Quantum Max Cut on a graph with 7 vertices and 12 edges

On 7 qubits, hᵢⱼ = (1 − SWAPᵢⱼ)/2 projects on a singlet. Bound the top eigenvalue λ of Σ hᵢⱼ over the 12 edges 1–2, 1–4, 2–3, 2–4, 2–5, 2–7, 3–4, 3–6, 4–5, 4–7, 5–6, 6–7.

Bounds are rounded outwards (lower ones down, upper ones up). Percentages come from the printed bounds, and the share of λ that the cut achieves is rounded down.

Any state's score bounds λ from below. A maximum cut, {1,3,5,7} | {2,4,6}, misses 2–4, and scores 11/2 as a product state. Singlets on the matching 2–7, 3–6, 4–5 leave 1/4 on the other edges, and score 3 + 9/4 = 5.25.

From above, a star of d edges has Σh ≤ (d+1)/2, so the positive parts of 2⟨h⟩ − 1 form a fractional matching. Its dual, yᵢ + yⱼ ≥ 1 with y = 1 on {2,4,6} (0 elsewhere), gives λ ≤ (12 + 3)/2 = 7.5.

Squares of Hermitian operators are nonnegative, and expand by h² = h and {hᵢⱼ, hᵢₖ} = (hᵢⱼ + hᵢₖ − hⱼₖ)/2. Images are under the 12 symmetries generated by (5 7), (3 5) and (2 4).
  (5 − 2(h₁₂ + h₂₃ + h₂₅ + h₂₇) − 3h₂₄)² = 25 − 7(h₁₂ + h₂₃ + h₂₅ + h₂₇) − 9h₂₄ − 2(h₁₃ + h₁₅ + h₁₇ + h₃₅ + h₃₇ + h₅₇) − 3(h₁₄ + h₃₄ + h₄₅ + h₄₇), weight 1, 2 images
  (2 − (h₃₆ + h₅₆ + h₆₇))² = 4 − 2(h₃₆ + h₅₆ + h₆₇) − 0.5(h₃₅ + h₃₇ + h₅₇), weight 5
The weighted sum is ≥ 0, with constant 2×25 + 5×4 = 70. Dropping non-edges, each coefficient of −h should reach 10:
  1–2, 1–4: 7 + 3 = 10
  2–3, 2–5, 2–7, 3–4, 4–5, 4–7: 7 + 3 = 10
  2–4: 2×9 = 18
  3–6, 5–6, 6–7: 5×2 = 10
So λ ≤ 70/10 = 7.

Diagonalization certifies 6.95251 ≤ λ ≤ 6.95252. Measured from the lower end, the stars are 7.9% off and these squares 0.68%. At level k of a hierarchy, a semidefinite program finds the best sum of squares of degree-k polynomials in Paulis or swaps:
  Pauli level 1 (8 moments): λ ≤ 10.5001, 51% off
  swap level 1 (28 moments): λ ≤ 6.95287, 0.0052% off
  Pauli level 2 (28 moments): λ ≤ 6.95253, <0.001% off
  swap level 2 (44 moments, 0.2 s): λ ≤ 6.95252, <0.001% off

Total spin 7/2 scores 0. For each lower total spin S, the top eigenvalue, and its bound from swap level 1 with ⟨hS²⟩ = S(S+1)⟨h⟩ imposed:
  S = 5/2, irrep [6,1], dimension 7 − 1 = 6: x/2 ≈ 3.301, where x³ − 12x² + 42x − 42 = 0; bound 3.301
  S = 3/2, irrep [5,2], dimension 21 − 7 = 14: x/2 ≈ 5.610, where x⁴ − 32x³ + 372x² − 1852x + 3300 = 0; bound 5.613
  S = 1/2, irrep [4,3], dimension 35 − 21 = 14: x/2 ≈ 6.953, where x³ − 32x² + 330x − 1090 = 0; bound 6.953
Only S = 1/2 has a bound reaching λ.

By the printed squares alone, the cut achieves 5.5/7 ≥ 78.5% of λ.